Temple's inequality for the spin-1 XXZ model on an octahedron

The bonds ⟨ij⟩ are 1–2, 1–3, 1–4, 1–5, 2–3, 2–4, 2–6, 3–5, 3–6, 4–5, 4–6, 5–6. H = Σ J [Δ SᵢᶻSⱼᶻ − SᵢˣSⱼˣ − SᵢʸSⱼʸ], in the sector whose total Sᶻ is N below its maximum. Enclose the lowest eigenvalue E₀ for
  (a) N = 3; J = 2; Δ = 3
  (b) N = 3; J = 2; Δ = 1
  (c) N = 3; J = 2; Δ = 1/2

Bounds on energies and overlaps are rounded outwards (lower ones down, upper ones up). Percentages come from the rounded numbers as printed.

(a) Label each site by its number m of steps down from Sᶻ = 1, and write each coefficient as ψ times the root of the product of the binomial coefficients C(2, m). No off-diagonal element is positive, so by Perron–Frobenius some ground state is nonnegative and has every symmetry. Up to the site permutations (1 2 3 6 5 4), (1 6) and (1 2 6 5), the amplitudes (with their weights) are ψ₁ on 210000 (48), ψ₂ on 200001 (12), ψ₃ on 111000 (64), ψ₄ on 110010 (96). The weight w counts the configurations that share an amplitude, times that product. H is symmetric for the squared norm Σ wψ², and ⟨H⟩ = Σ wψ(Hψ)/Σ wψ². On the amplitudes, H acts as
  (Hψ)₁ = 6ψ₁ − 2ψ₂ − 8ψ₃ − 4ψ₄
  (Hψ)₂ = −8ψ₁ − 16ψ₄
  (Hψ)₃ = −6ψ₁ + 18ψ₃ − 12ψ₄
  (Hψ)₄ = −2ψ₁ − 2ψ₂ − 8ψ₃ + 4ψ₄

Delete row and column 4. What is left maps (2, 5, 1) to (−6, −16, 6), so none of its levels is below the smallest entry-by-entry ratio of the second vector to the first (Barta). By interlacing, the second level of these equations is at least β = −16/5. Then ⟨(H − E₀)(H − β)⟩ ≥ 0 gives E₀ ≥ ⟨H⟩ − σ²/(β − ⟨H⟩), for a state of variance σ² with ⟨H⟩ < β (Temple), while E₀ ≤ ⟨H⟩.

ψ = (1, 3, 1, 1) has Hψ = (−12, −24, 0, −12), and
  ⟨ψ|ψ⟩ = 48 + 108 + 64 + 96 = 316
  ⟨ψ|Hψ⟩ = −576 − 864 − 1152 = −2592
  ⟨Hψ|Hψ⟩ = 6912 + 6912 + 13824 = 27648
So ⟨H⟩ = −2592/316 = −648/79 ≤ −8.2025 and σ² = 27648/316 − (2592/316)² ≈ 20.2121. In terms of the three sums, Temple's bound is (β⟨ψ|Hψ⟩ − ⟨Hψ|Hψ⟩)/(β⟨ψ|ψ⟩ − ⟨ψ|Hψ⟩), so E₀ ≥ [−(16/5)·(−2592) − 27648]/[−(16/5)·316 + 2592] = −3024/247 ≥ −12.2430.

ψ = (3, 8, 2, 3) has Hψ = (−26, −72, −18, −26), and
  ⟨ψ|ψ⟩ = 432 + 768 + 256 + 864 = 2320
  ⟨ψ|Hψ⟩ = −3744 − 6912 − 2304 − 7488 = −20448
  ⟨Hψ|Hψ⟩ = 32448 + 62208 + 20736 + 64896 = 180288
So ⟨H⟩ = −20448/2320 = −1278/145 ≤ −8.8137 and σ² = 180288/2320 − (20448/2320)² ≈ 0.0274. Then E₀ ≥ [−(16/5)·(−20448) − 180288]/[−(16/5)·2320 + 20448] ≥ −8.8187. This state's squared overlap with the ground state is at least (β − ⟨H⟩)/(β − E₀) (Eckart), and so by the lower bound at least 0.999.

Hence −8.8187 ≤ E₀ ≤ −8.8137, a gap of 0.057% of the trial energy's depth below the best unsymmetrized configuration (at 0). Numerically (uncertified) E₀ ≈ −8.81522, so the lower bound has 70% of the slack.

(b) Now
  (Hψ)₁ = −2ψ₁ − 2ψ₂ − 8ψ₃ − 4ψ₄
  (Hψ)₂ = −8ψ₁ − 16ψ₄
  (Hψ)₃ = −6ψ₁ + 6ψ₃ − 12ψ₄
  (Hψ)₄ = −2ψ₁ − 2ψ₂ − 8ψ₃ − 4ψ₄

Delete row and column 4. What is left maps (2, 2, 1) to (−16, −16, −6), so β = −8.

ψ = (2, 3, 2, 2) has Hψ = (−34, −48, −24, −34), and
  ⟨ψ|ψ⟩ = 192 + 108 + 256 + 384 = 940
  ⟨ψ|Hψ⟩ = −3264 − 1728 − 3072 − 6528 = −14592
  ⟨Hψ|Hψ⟩ = 55488 + 27648 + 36864 + 110976 = 230976
So ⟨H⟩ = −14592/940 = −3648/235 ≤ −15.5234 and σ² = 230976/940 − (14592/940)² ≈ 4.7431. Then E₀ ≥ [−8·(−14592) − 230976]/[−8·940 + 14592] = −210/13 ≥ −16.1539.

ψ = (6, 9, 5, 6) has Hψ = (−94, −144, −78, −94), and
  ⟨ψ|ψ⟩ = 1728 + 972 + 1600 + 3456 = 7756
  ⟨ψ|Hψ⟩ = −27072 − 15552 − 24960 − 54144 = −121728
  ⟨Hψ|Hψ⟩ = 424128 + 248832 + 389376 + 848256 = 1910592
So ⟨H⟩ = −121728/7756 ≤ −15.6946 and σ² = 1910592/7756 − (121728/7756)² ≈ 0.0141. Then E₀ ≥ [−8·(−121728) − 1910592]/[−8·7756 + 121728] ≥ −15.6966. This state's squared overlap with the ground state is at least 0.999.

Hence −15.6966 ≤ E₀ ≤ −15.6946, a gap of 0.013% of the trial energy's depth below the best unsymmetrized configuration (at 0). Numerically E₀ ≈ −15.69551, so the lower bound has 55% of the slack.

(c) Now
  (Hψ)₁ = −4ψ₁ − 2ψ₂ − 8ψ₃ − 4ψ₄
  (Hψ)₂ = −8ψ₁ − 16ψ₄
  (Hψ)₃ = −6ψ₁ + 3ψ₃ − 12ψ₄
  (Hψ)₄ = −2ψ₁ − 2ψ₂ − 8ψ₃ − 6ψ₄

Delete row and column 4. What is left maps (2, 2, 1) to (−20, −16, −9), so β = −10.

ψ = (3, 4, 3, 3) has Hψ = (−56, −72, −45, −56), and
  ⟨ψ|ψ⟩ = 432 + 192 + 576 + 864 = 2064
  ⟨ψ|Hψ⟩ = −8064 − 3456 − 8640 − 16128 = −36288
  ⟨Hψ|Hψ⟩ = 150528 + 62208 + 129600 + 301056 = 643392
So ⟨H⟩ = −36288/2064 = −756/43 ≤ −17.5813 and σ² = 643392/2064 − (36288/2064)² ≈ 2.6155. Then E₀ ≥ [−10·(−36288) − 643392]/[−10·2064 + 36288] = −2922/163 ≥ −17.9264.

ψ = (8, 11, 7, 8) has Hψ = (−142, −192, −123, −142), and
  ⟨ψ|ψ⟩ = 3072 + 1452 + 3136 + 6144 = 13804
  ⟨ψ|Hψ⟩ = −54528 − 25344 − 55104 − 109056 = −244032
  ⟨Hψ|Hψ⟩ = 967872 + 442368 + 968256 + 1935744 = 4314240
So ⟨H⟩ = −244032/13804 ≤ −17.6783 and σ² = 4314240/13804 − (244032/13804)² ≈ 0.0113. Then E₀ ≥ [−10·(−244032) − 4314240]/[−10·13804 + 244032] ≥ −17.6799. This state's squared overlap with the ground state is at least 0.999.

Hence −17.6799 ≤ E₀ ≤ −17.6783, a gap of 0.0091% of the trial energy's depth below the best unsymmetrized configuration (at 0). Numerically E₀ ≈ −17.67878, so the lower bound has 70% of the slack.